The Hartree–Fock weight in triplet TiH⁺, from energy moments

TiH⁺ has a bond of 1.70 Å, with z pointing from Ti to H. Ĥ is the Coulomb Hamiltonian of 4 electrons (18 more are frozen) in 7 orbitals: 6σ² 1δ¹ 3π¹ of Hartree–Fock (ROHF) in def2-TZVP, and the 4 virtual combinations closest to the MINAO space. Its rounded integrals define a finite-basis problem, not the continuum one. Energies are in mEh, with totals counted from E(ROHF) = −848.724 Eh. The spin-averaged Fock levels are 6σ −587 (69% on H), 1δ −317/−40, 3π −307/−53, 7σ −173 (94% on Ti) and 8σ 25 (78% on Ti). Percentages are uncertified weights of orbitals on atoms and, below, of vectors in excitations i → a of the ROHF determinant (only the largest are listed).

ψ is the lowest of 55 ³B₂ states (in C₂v), with energy E₀. Bound w = |⟨Φ|ψ⟩|², for the ROHF determinant Φ, from its Lanczos coefficients a_k (diagonal) and b_k, which encode its energy moments, and a sharp floor under the second level. Bounds are rounded outwards. Widths are taken from the printed bounds; other table entries, intermediate steps and diagnostics use unrounded values.

As exceptions, (V/D)², the share of the variance and the share of the slack come from the printed numbers.

The second ³B₂ level (62% other fillings of 1δ¹ 3π¹), rounded down, is β = −1. A verified Cholesky factorization of Ĥ − β plus a rank-one term proves that only ψ lies below it (this step needs the whole matrix, and is not timed below). So w is Φ's whole weight below −1. These are the heaviest excitations in ψ, each with the norm V and mean energy D of its part of ĤΦ, and the first-order weight (V/D)² (all uncertified):
excitation | coupling V | energy D | (V/D)² | weight in ψ
rearranged open shell | 14 | 34 | 0.17 | 0.15
1δ → 7σ | 8 | 181 | 0.0020 | 0.012
6σ² → 8σ² | 65 | 905 | 0.0052 | 0.0070
6σ → 8σ | 11 | 264 | 0.0017 | 0.0056
6σ² → 7σ 8σ | 32 | 708 | 0.0020 | 0.0026

Their V² make up 74% of the variance, b₁² = 87.01². As the mean a₁ = 0 lies above β = −1, two moments allow w = 0. Next, a₂ = 757.95, so the Ritz values are 378.975 ∓ √(378.975² + 87.01²) = −9.86 and 767.81. As E₀ is below the first, averaging (Ĥ − 767.81)² in Φ gives w ≤ (87.01² + 767.81²)/777.67² ≈ 0.988 (Gauss). For the other side, the pivots of the Lanczos matrix minus β start from d₁ = 1, with d₂ = 757.95 + 1 − 87.01²/1 = −6811.8. Closing the chain with a* = β + b₂²/d₂ = −1 + 269.66²/(−6811.8) = −11.7 makes β an eigenvalue, with the levels −103.8, −1 and 851.1 (Gauss–Radau) and the lowest eigenvector (1, −1.1935, 3.4917). No spectrum with these moments has less weight below β (Chebyshev–Markov–Stieltjes), so w ≥ 1/(1 + 1.1935² + 3.4917²) ≈ 0.068.

Repeating this for 10 steps (1 ms to find a_k and b_k), the lowest levels also enclose E₀ (Lehmann, Ritz). The last column uses the uncertified w = 0.8232:
k | a_k | b_k | d_k | a* | E₀ ≥ | E₀ ≤ | w ≥ | w ≤ | width/(1 − w)
1 | 0 | 87 | 1 | 7570 | none | 0 | 0 | 1 | 5.7
2 | 758 | 270 | −6812 | −12 | −103.9 | −9.8 | 0.068 | 0.988 | 5.2
3 | 423 | 276 | 434 | 175 | −43.4 | −12.5 | 0.210 | 0.973 | 4.3
4 | 555 | 253 | 380 | 167 | −26.6 | −14.2 | 0.407 | 0.950 | 3.1
5 | 393 | 194 | 226 | 166 | −21.7 | −15.5 | 0.546 | 0.918 | 2.1
6 | 703 | 274 | 537 | 139 | −18.1 | −15.9 | 0.731 | 0.905 | 0.98
7 | 315 | 170 | 176 | 163 | −17.3 | −16.1 | 0.791 | 0.893 | 0.58
8 | 405 | 286 | 242 | 337 | −17.00 | −16.31 | 0.812 | 0.885 | 0.41
9 | 454 | 196 | 116 | 330 | −16.95 | −16.54 | 0.817 | 0.867 | 0.28
10 | 523 | 286 | 193 | 424 | −16.93 | −16.70 | 0.819 | 0.850 | 0.18

At k = 3, 80% of the slack is in the lower bound, whose spectrum puts 0.77 at −1. The true second level has 0.094, and the heaviest excited levels have 0.094 at −0.4 (62% other fillings of 1δ¹ 3π¹), 0.061 at 56 (48% 1δ → 7σ) and 0.0032 at 131 (58% 6σ → 7σ), uncertified. Lowering β to −9 or −14 would leave w ≥ 0.014 or 0. Knowing E₀ = −16.90 would give Gordon's w ≤ 1/(1 + (16.90/87.01)²) ≈ 0.964, and then [0.540, 0.915] at k = 2, [0.679, 0.888] at k = 3 and [0.753, 0.868] at k = 4.

Varying Ti–H, with new orbitals each time:
Ti–H | b₁ | a₂ | b₂ | β | w ≥ (Cantelli) | w at k = 2 | w later | heaviest excitation
1.50 Å | 93 | 857 | 273 | −2 | none | [0.060, 0.989] | [0.7773, 0.7794] at k = 12 | 19% rearranged open shell
1.70 Å | 87 | 758 | 270 | −1 | none | [0.068, 0.988] | [0.8203, 0.8254] at k = 12 | 15% rearranged open shell
1.90 Å | 86 | 649 | 250 | −1 | none | [0.076, 0.984] | [0.8455, 0.8494] at k = 12 | 11% rearranged open shell
2.00 Å | 86 | 596 | 237 | −2 | none | [0.071, 0.981] | [0.8503, 0.8547] at k = 12 | 10% rearranged open shell

So w rises at each step from 1.50 Å to 2.00 Å.